Bounding an observable with 2-RDM conditions: 8 electrons in 7 orbitals of aminoacetonitrile with its C2–C3 bond stretched to 2.75 Å

Aminoacetonitrile (C₂H₄N₂, SMILES NCC#N, with its heavy atoms numbered from the left), with its C2–C3 bond stretched from 1.45 to 2.75 Å. Its heavy atoms lie in the xy plane. Bond lengths in Å: N1–C2 1.46; C3–N4 1.14. We keep 8 electrons in 7 localized RHF/6-31G orbitals, and freeze the other 22. Filled in the mean field: 1 = σ(C2–C3), 2 = sp(N4), 3 = π(C3–N4), 4 = πz(C3–N4). Empty: 5 = π*(C3–N4), 6 = πz*(C3–N4), 7 = σ*(N1–C2–C3).

H = Σ h_pq E_pq + ½ Σ (pq|rs)(E_pq E_rs − δ_qr E_ps), where E_pq = a_p†a_q + b_p†b_q, and a and b annihilate up and down electrons. Our bounds are for this finite model, defined by these rounded integrals, with h_pq = h_qp, (pq|rs) = (qp|rs) = (rs|pq) and all others zero. Repulsion integrals under 4 were replaced by their mean field. All energies are in millihartree.
h11 = −2840, h22 = −3616, h33 = −3456, h44 = −3457, h55 = −3146, h66 = −3145, h77 = −1606, h12 = 91, h13 = 2, h17 = 487, h23 = 1, h27 = 130, h35 = 243, h46 = 243, h57 = 3
(11|11) = 533, (11|22) = 241, (11|33) = 357, (11|44) = 357, (11|55) = 411, (11|66) = 412, (11|77) = 331, (22|22) = 754, (22|33) = 486, (22|44) = 486, (22|55) = 487, (22|66) = 487, (22|77) = 156, (33|33) = 517, (33|44) = 476, (33|55) = 521, (33|66) = 483, (33|77) = 202, (44|44) = 518, (44|55) = 483, (44|66) = 521, (44|77) = 202, (55|55) = 554, (55|66) = 510, (55|77) = 223, (66|66) = 554, (66|77) = 223, (77|77) = 510
(13|13) = 26, (14|14) = 26, (15|15) = 48, (16|16) = 48, (17|17) = 82, (23|23) = 45, (24|24) = 45, (25|25) = 53, (26|26) = 53, (27|27) = 6, (34|34) = 21, (35|35) = 156, (36|36) = 15, (37|37) = 4, (45|45) = 15, (46|46) = 156, (47|47) = 4, (56|56) = 22, (57|57) = 8, (67|67) = 8
(11|17) = −98, (11|27) = 4, (11|35) = 108, (11|46) = 108, (22|12) = −11, (22|17) = −44, (22|27) = −47, (22|35) = −172, (22|46) = −172, (33|12) = −13, (33|17) = −80, (33|27) = −21, (33|35) = −46, (33|46) = −40, (44|12) = −13, (44|17) = −80, (44|27) = −21, (44|35) = −40, (44|46) = −46, (55|12) = −14, (55|17) = −98, (55|27) = −21, (55|35) = −17, (55|46) = −17, (66|12) = −14, (66|17) = −98, (66|27) = −21, (66|35) = −16, (66|46) = −16, (77|12) = 9, (77|17) = 68, (77|27) = 24, (77|35) = 44, (77|46) = 44
(12|17) = 6, (13|15) = 34, (13|25) = −5, (13|37) = −10, (13|57) = −14, (14|16) = 34, (14|26) = −5, (14|47) = −10, (14|67) = −14, (15|25) = −14, (15|37) = −13, (15|57) = −19, (16|26) = −14, (16|47) = −13, (16|67) = −19, (17|27) = 9, (17|35) = −33, (17|46) = −33, (23|25) = −46, (24|26) = −46, (27|35) = 15, (27|46) = 15, (34|56) = 19, (35|46) = 125, (36|45) = 15, (37|57) = 5, (47|67) = 5

We want two-sided bounds on A = E53, the one-electron density matrix element between π(C3–N4) and π*(C3–N4), in the lowest singlet. Which conditions matter for it? The variational 2-RDM (two-electron reduced density matrix) lower bound, or bootstrap, is a semidefinite program. Its unknowns are the one- and two-body moments (expectation values), and it minimizes ⟨H⟩ under conditions that the true state meets. The moments that it finds, the minimizer, need not be those of any state. They can be taken real, and averaged over spin rotations and the changes of orbitals' signs that leave H unchanged. We start with the sum rules ⟨N⟩ = 8, ⟨E_pq N⟩ = 8⟨E_pq⟩ and ⟨S²⟩ = 0, and with ⟨O†O⟩ ≥ 0 for every O that removes two electrons (the P condition), adds two (Q) or moves one (G). To bound A, we minimize ⟨A⟩ or ⟨−A⟩ instead, with the ceiling ⟨H⟩ ≤ −15231.83, which is just above the energy of multireference CISD (up to two electrons moved from 2222000 or 2211110). We build several such CI states with the help of the exact eigenvector, and pick one with a small error. At each step we try further conditions, going on to larger ones, up to a limit, if none gains much. We shortlist them by their results, and from that list keep the cheapest that narrows the range at least three quarters as much as the best. Tables also give the gain in the energy bound.

For orbital 1, say, n1 = E11, m1 = 2 − n1, S1 is its spin, and z1, s1 and d1 project on zero, single and double occupation. A configuration lists the number of electrons in each orbital. We compare with a trial state, here the lowest singlet eigenvector, at −15234.265. Its main configurations, with their weights rounded down, are 2222000 90.2%, 2211110 2.1%, 2202200 1.6%, 2220020 1.6%, 0222002 1.1%, 1222001 0.80%. Numbers are computed in floating point unless they are called proved. Proved bounds are rounded outwards. Unproved energies and gains can be off by 1 in their last digit, as we round them so that they add up. Working uses the printed numbers, an expectation value given without working uses the unrounded moments, and a 0 may be a small number rounded.

The trial state has ⟨A⟩ = 0.0154. Adding λA to H, made Hermitian, would change its energy by λ⟨A⟩ − ½χλ² to second order, with χ = 1.56 per hartree. So actual states with a small extra energy g can shift ⟨A⟩ by about √(2χg). P, Q and G bound the energy by −15248.692, which is g = 16.862 below the ceiling, and that suggests a range of ±0.2294. Diagonalizing H + λA for all λ shows that actual singlet states within that g shift it by −0.2314 and +0.2275 at most.

Step 1. The range is −0.2231 to 0.2415, a width of 0.4646. We always look at the end that is further from the trial state's value. Here that is the lower end, the minimizer of ⟨A⟩. We show a few of the moments, rounded, in units of 10⁻⁴. We mostly pick ones that differ a lot from the trial state's, or that A or a test below depends on.
moment | meaning | trial state | minimizer
d5 | π*(C3–N4) doubly occupied | 224 | 257
m1n5 | holes in σ(C2–C3) times electrons in π*(C3–N4) | 148 | 870
S3·S5 | spin correlation of π(C3–N4) and π*(C3–N4) | −152 | −416
E53 | an electron from π(C3–N4) to π*(C3–N4) | 154 | −2231
E51² | a pair from σ(C2–C3) to π*(C3–N4) | −627 | −1805
E64m3 | an electron from πz(C3–N4) to πz*(C3–N4), times holes in π(C3–N4) | −45 | 367
E53E64 | electrons from π(C3–N4) to π*(C3–N4) and from πz(C3–N4) to πz*(C3–N4) | −2828 | −3648
Against the trial state, the minimizer changes the terms of H that move no electrons by +38.67. Among the others, it saves most on moving two electrons from π(C3–N4) and πz(C3–N4) to π*(C3–N4) and πz*(C3–N4) (−19.70).
With K = n5 + n6 + n7 electrons excited, ⟨K(K − 1)⟩/⟨K⟩ would be 1 for double excitations alone. It is 1.12 in the trial state and 1.94 in the minimizer, whose excitations come in larger bunches.

In the first two steps we search separately for broken equations ⟨[H, E_pq]⟩ = 0, and may reserve a numbered test for one of them, even if other kinds of test promise more. To find the other numbered tests, we scan thousands of simple inequalities at the minimizer, and pick a few that it breaks, favouring short ones with a large estimated gain.

(1) An eigenstate's energy doesn't change to first order when π(C3–N4) is rotated into π*(C3–N4), so ⟨[H, E53]⟩ = 0. We write out the commutator's largest terms, with the moments as plain numbers, and add the others last.
⟨[H, E53]⟩ = ⟨726 E53 + 466 E64 − 182 m1 − 250 E64m3 − 105 E71 − 250 E64n5 + 23 E53E64 + …⟩ = 726(−0.2231) + 466(0.1287) − 182(0.0641) − 250(0.0367) − 105(0.0824) − 250(0.0346) + 23(−0.3648) + 17.59 = −130.94, which is impossible.

(2) An odd number of electrons in π(C3–N4) leaves a net spin. With Y = m3 − 1 and T = S3 + 2 S5, Y + 2Tz is odd, so its square is at least 1, and averaging over rotations gives 3Y² + 4T² ≥ 3.
⟨Y²⟩ = ⟨1 − m3 + 2 z3⟩ = 10000 − 979 + 2(133) = 9287
⟨T²⟩ = ⟨¾ s3 + 3 s5 + 4 S3·S5⟩ = ¾(713) + 3(502) + 4(−416) ≈ 377
⟨3Y² + 4T² − 3⟩ = 3(9287) + 4(377) − 30000 = −631, which is impossible. The trial state gives 1021.

(3) W = S3·S5 − S4·S5 vanishes unless π*(C3–N4) has an unpaired electron. If only orbital 3 has one too, W ≥ −¾, and if only 4 has, W ≥ −¼. If both have, W is 0 in the quartet and ±½√3 in the doublets. So, rounding down, W ≥ −⅞ s5.
⟨⅞ s5 + S3·S5 − S4·S5⟩ = ⅞(502) + (−416) − 105 ≈ −82, which is impossible. The trial state gives 51.

Erdahl's T2 condition is ⟨O†O + OO†⟩ ≥ 0 for any sum O of products of a creator followed by two annihilators. The three-body terms cancel. Braces limit O to some orbitals. Three sets in braces give the orbitals for each of O's three factors. We can ask that a few orbitals have a positive reduced density matrix, with only the electron numbers and spins that the other orbitals can complete. Its higher moments are new unknowns, shared with any other condition on those orbitals. The Brillouin conditions are ⟨[H, E_pq]⟩ = 0, which holds in any eigenstate.
A condition's cost is its number of Lagrange multipliers: one for an equation or inequality, and r(r + 1)/2 for each spin block with r rows, which makes 3724 for P, Q and G.
To search for good orbitals for a type of condition, we estimate the gains of many choices for the end that we look at, solve with up to three of the most promising, and list the best for that end. Other candidates may just take the orbitals of a numbered test. In all we solve with 14 conditions, and list 8.
condition | cost | energy gain | least ⟨A⟩ | greatest ⟨A⟩ | width
(2) alone | 1 | 0.004 | −0.2224 | 0.2415 | 0.4639
(1) alone | 1 | 0.000 | −0.1279 | 0.1485 | 0.2764
density matrix of {1,7} | 15 | 0.678 | −0.2168 | 0.2381 | 0.4549
Brillouin conditions | 21 | 0.000 | −0.0713 | 0.0952 | 0.1665
T2 on {3,5} | 39 | 0.004 | −0.2224 | 0.2415 | 0.4639
(2) for every choice of orbitals | 42 | 0.006 | −0.2224 | 0.2411 | 0.4635
density matrix of {3,4,5} | 105 | 0.293 | −0.2188 | 0.2400 | 0.4588
T2 on {5,6}†{3,4}{5,6} | 172 | 1.765 | −0.2145 | 0.2365 | 0.4510
The Brillouin conditions close 0% of the energy gap, but 64% of the range. We keep the Brillouin conditions.

Step 2. We look at the lower end, the minimizer of ⟨A⟩. The unit is now 10⁻³.
moment | meaning | trial state | minimizer
d5 | π*(C3–N4) doubly occupied | 22 | 41
n7 | electrons in σ*(N1–C2–C3) | 48 | 107
m1n5 | holes in σ(C2–C3) times electrons in π*(C3–N4) | 15 | 111
E53 | an electron from π(C3–N4) to π*(C3–N4) | 15 | −71
E53E64 | electrons from π(C3–N4) to π*(C3–N4) and from πz(C3–N4) to πz*(C3–N4) | −283 | −338
⟨K(K − 1)⟩/⟨K⟩ is 2.24, against 1.12 in the trial state.

(4) An odd number of electrons in σ(C2–C3), π*(C3–N4) and σ*(N1–C2–C3) leaves a net spin. With Y = m1 − n5 − n7 + 1 and T = S1 + S5 + S7, Y + 2Tz is odd, so 3Y² + 4T² ≥ 3.
⟨Y²⟩ = ⟨1 + 3 m1 − n5 − n7 + 2 z1 + 2 d5 + 2 d7 − 2 m1n5 − 2 m1n7 + 2 n5n7⟩ = 1000 + 3(72) − 98 − 107 + 2(30) + 2(41) + 2(20) − 2(111) − 2(124) + 2(82) = 887
⟨T²⟩ = ⟨¾ s1 + ¾ s5 + ¾ s7 + 2 S1·S5 + 2 S1·S7 + 2 S5·S7⟩ = ¾(13) + ¾(17) + ¾(68) + 2(4) + 2(−8) + 2(−5) = 55.5
⟨3Y² + 4T² − 3⟩ = 3(887) + 4(55.5) − 3000 = −117, which is impossible. The trial state gives 63.

(5) The spin of πz(C3–N4) can couple to π*(C3–N4) only while that holds one electron, and S4·S5 is −¾ in a singlet and ¼ in a triplet. So S4·S5 ≤ ¼ s5.
⟨¼ s5 − S4·S5⟩ = ¼(17) − 11 = −6.75, which is impossible. The trial state gives 2.3.

T1 is like T2, but for products of three annihilators.
We solve with 14 conditions, and list 7.
condition | cost | energy gain | least ⟨A⟩ | greatest ⟨A⟩ | width
density matrix of {4,5} | 15 | 0.139 | −0.0699 | 0.0946 | 0.1645
(4) for every choice of orbitals | 35 | 0.002 | −0.0693 | 0.0940 | 0.1633
(5) for every choice of orbitals | 42 | 0.414 | −0.0686 | 0.0944 | 0.1630
density matrix of {1,5,7} | 105 | 1.656 | −0.0591 | 0.0938 | 0.1529
T1 on {5,7}{1,3,5}{1,3,7} | 181 | 1.996 | −0.0588 | 0.0919 | 0.1507
T1 on {1,3,5,7} | 220 | 2.259 | −0.0572 | 0.0910 | 0.1482
T2 on {5,6}†{3,4}{3,5,6} | 308 | 1.783 | −0.0651 | 0.0920 | 0.1571
We keep T1 on {5,7}{1,3,5}{1,3,7}.

Step 3. We look at the upper end, the minimizer of ⟨−A⟩. The unit is now 10⁻⁴.
moment | meaning | trial state | minimizer
d6 | πz*(C3–N4) doubly occupied | 221 | 329
n7 | electrons in σ*(N1–C2–C3) | 485 | 1017
m1n6 | holes in σ(C2–C3) times electrons in πz*(C3–N4) | 147 | 993
E53 | an electron from π(C3–N4) to π*(C3–N4) | 154 | 919
E53E64 | electrons from π(C3–N4) to π*(C3–N4) and from πz(C3–N4) to πz*(C3–N4) | −2828 | −3262
⟨K(K − 1)⟩/⟨K⟩ is 1.90, against 1.12 in the trial state.

(6) W = S4·S6 − S3·S6 vanishes unless πz*(C3–N4) has an unpaired electron. If only orbital 4 has one too, W ≥ −¾, and if only 3 has, W ≥ −¼. If both have, W is 0 in the quartet and ±½√3 in the doublets. So, rounding down, W ≥ −⅞ s6.
⟨⅞ s6 + S4·S6 − S3·S6⟩ = ⅞(237) + (−205) − 87 ≈ −85, which is impossible. The trial state gives 50.

(7) The spin of πz*(C3–N4) can't pair fully with πz(C3–N4) and π*(C3–N4) at once. They have spin j ≤ 1, and its product with a spin ½ is at least −(j + 1)/2. So S6·(S4 + S5) ≥ −s6.
⟨s6 + S4·S6 + S5·S6⟩ = 237 + (−205) + (−81) = −49, which is impossible. The trial state gives 59.

T2′ extends T2 by letting each of its two squares add its own single annihilators, on any of the same orbitals, to O. Doublet or quartet limits O to that spin.
We solve with 35 conditions, and list 10. From a long list like this one we also drop some at random, but never the best of all for that end.
condition | cost | energy gain | least ⟨A⟩ | greatest ⟨A⟩ | width
(7) alone | 1 | 0.001 | −0.0587 | 0.0916 | 0.1503
density matrix of {1,6,7} | 105 | 1.080 | −0.0575 | 0.0844 | 0.1419
(7) for every choice of orbitals | 105 | 0.002 | −0.0587 | 0.0915 | 0.1502
density matrix of {3,4,6} | 105 | 0.202 | −0.0575 | 0.0903 | 0.1478
(6) for every choice of orbitals | 210 | 0.091 | −0.0575 | 0.0905 | 0.1480
density matrices of {1,4,6}, {1,6,7}, {2,3,5} and {4,6,7} | 420 | 1.579 | −0.0558 | 0.0794 | 0.1352
quartet T1 | 630 | 0.204 | −0.0568 | 0.0907 | 0.1475
T1 on {1,2,4,6,7} | 875 | 3.380 | −0.0478 | 0.0767 | 0.1245
T1 on {1,3,4,5,6,7} | 2695 | 4.099 | −0.0463 | 0.0744 | 0.1207
T2′ on {1,4,6,7} | 2928 | 2.751 | −0.0522 | 0.0790 | 0.1312
We keep T1 on {1,2,4,6,7}.

Step 4. We look at the lower end, the minimizer of ⟨A⟩.
moment | meaning | trial state | minimizer
d5 | π*(C3–N4) doubly occupied | 224 | 338
m2 | holes in sp(N4) | 93 | 310
S3·S6 | spin correlation of π(C3–N4) and πz*(C3–N4) | 49 | 100
E53 | an electron from π(C3–N4) to π*(C3–N4) | 154 | −478
E53E64 | electrons from π(C3–N4) to π*(C3–N4) and from πz(C3–N4) to πz*(C3–N4) | −2828 | −3146
⟨K(K − 1)⟩/⟨K⟩ is 1.73, against 1.12 in the trial state.

(8) The spin of πz*(C3–N4) can couple to π(C3–N4) only while that holds one electron. So S3·S6 ≤ ¼ s3.
⟨¼ s3 − S3·S6⟩ = ¼(296) − 100 = −26, which is impossible. The trial state gives 22.7.

(9) This tests the amplitude for moving two electrons from πz(C3–N4) to π(C3–N4) and π*(C3–N4) with the T2 operators u = E54a5, v = E45a3 and w = n5a4, writing (u,v) for ⟨u†v + vu†⟩.
(u,u) = ⟨n5 − d5 − 2 S4·S5⟩ = 909 − 338 − 2(94) = 383
(v,v) = ⟨m3 − ½ m3m4 − ½ m3n5 + ½ m4n5 − 2 S4·S5⟩ = 814 − ½(401) − ½(1320) + ½(492) − 2(94) = 11.5
(w,w) = ⟨n5 + 2 d5⟩ = 909 + 2(338) = 1585
(u,v) = ⟨−½ E34E54⟩ = −½(−69) = 34.5
(u,w) = ⟨−½ n5 − d5⟩ = −½(909) − 338 = −792.5
(v,w) = ⟨−½ E34E54⟩ = −½(−69) = 34.5
For O = 4u − 3v + 2w, (O,O) = 16(383) + 9(11.5) + 4(1585) − 24(34.5) + 16(−792.5) − 12(34.5) = −1350.5, which is impossible. The trial state gives 2446.

We solve with 28 conditions, and list 10.
condition | cost | energy gain | least ⟨A⟩ | greatest ⟨A⟩ | width
(9) with any coefficients | 6 | 0.000 | −0.0475 | 0.0765 | 0.1240
density matrix of {3,6} | 15 | 0.069 | −0.0476 | 0.0764 | 0.1240
T1 on {3,5,6} | 37 | 0.049 | −0.0475 | 0.0763 | 0.1238
(8) for every choice of orbitals | 42 | 0.108 | −0.0472 | 0.0762 | 0.1234
T2 on {4,5}†{5}{3,4} | 46 | 0.000 | −0.0475 | 0.0764 | 0.1239
density matrix of {3,4,5,6} | 902 | 1.258 | −0.0408 | 0.0685 | 0.1093
T2′ on {3,4,5,6}†{3,5,6}{3,4,5,6} | 2646 | 0.790 | −0.0428 | 0.0716 | 0.1144
T1 on {1,3,4,5,6,7} | 2695 | 1.628 | −0.0404 | 0.0720 | 0.1124
all of T1 | 6958 | 4.039 | −0.0321 | 0.0620 | 0.0941
T2 on {1,3,4,5,6}†{3,5,6}{1,3,4,5,6,7} | 11010 | 1.958 | −0.0381 | 0.0681 | 0.1062
We keep all of T1.

Step 5. We look at the lower end, the minimizer of ⟨A⟩.
moment | meaning | trial state | minimizer
m2 | holes in sp(N4) | 93 | 230
n6 | electrons in πz*(C3–N4) | 730 | 921
E53 | an electron from π(C3–N4) to π*(C3–N4) | 154 | −321
E64² | a pair from πz(C3–N4) to πz*(C3–N4) | −2639 | −2980
E53E64 | electrons from π(C3–N4) to π*(C3–N4) and from πz(C3–N4) to πz*(C3–N4) | −2828 | −3024
⟨K(K − 1)⟩/⟨K⟩ is 1.33, against 1.12 in the trial state.

The stability condition is ⟨[O†, [H, O]]⟩ ≥ 0 for every combination O of the E_pq, which keeps N and S and so can't lower the energy.
We solve with 27 conditions, and list 10.
condition | cost | energy gain | least ⟨A⟩ | greatest ⟨A⟩ | width
T2′ on {1,2} | 81 | 0.000 | −0.0321 | 0.0620 | 0.0941
T2 on {1,2,7} | 423 | 0.031 | −0.0319 | 0.0619 | 0.0938
stability condition | 1225 | 0.000 | −0.0321 | 0.0620 | 0.0941
density matrices of {1,3,4,6} and {3,4,5,6} | 1804 | 0.718 | −0.0287 | 0.0579 | 0.0866
T2 on {1,3,4,6} | 2380 | 0.035 | −0.0313 | 0.0617 | 0.0930
T1 on {1,2,3,4,5,6} | 2695 | 0.000 | −0.0321 | 0.0620 | 0.0941
T2′ on {1,4,5,6}†{1,4,5,6}{1,3,4,5,6} | 6491 | 0.139 | −0.0303 | 0.0613 | 0.0916
T2 on {1,3,4,5,6} | 9150 | 0.243 | −0.0301 | 0.0595 | 0.0896
T2′ on {2,3,4,5,6} | 10455 | 0.043 | −0.0303 | 0.0598 | 0.0901
quartet T2 | 10878 | 1.004 | −0.0268 | 0.0554 | 0.0822
We keep quartet T2.

In one more step we solve with 14 conditions, but the one that we would keep narrows the range by only 3%. We stop without it.

For comparison, we add whole conditions to P, Q and G in place of ours.
condition | cost | energy gap | width | width with the Brillouin conditions too
all of T1 | 6958 | 5.012 | 0.3051 | 0.0941
all of T2′ | 74781 | 1.064 | 0.2082 | 0.0562

For the conditions that we kept, the Lagrange multipliers write A and −A as constants plus terms with nonnegative expectation values (sum-of-squares certificates, too long to print). Rounding them and the trial state, checking in exact arithmetic and rounding the result outwards proves −0.0269 ≤ ⟨A⟩ ≤ 0.0555.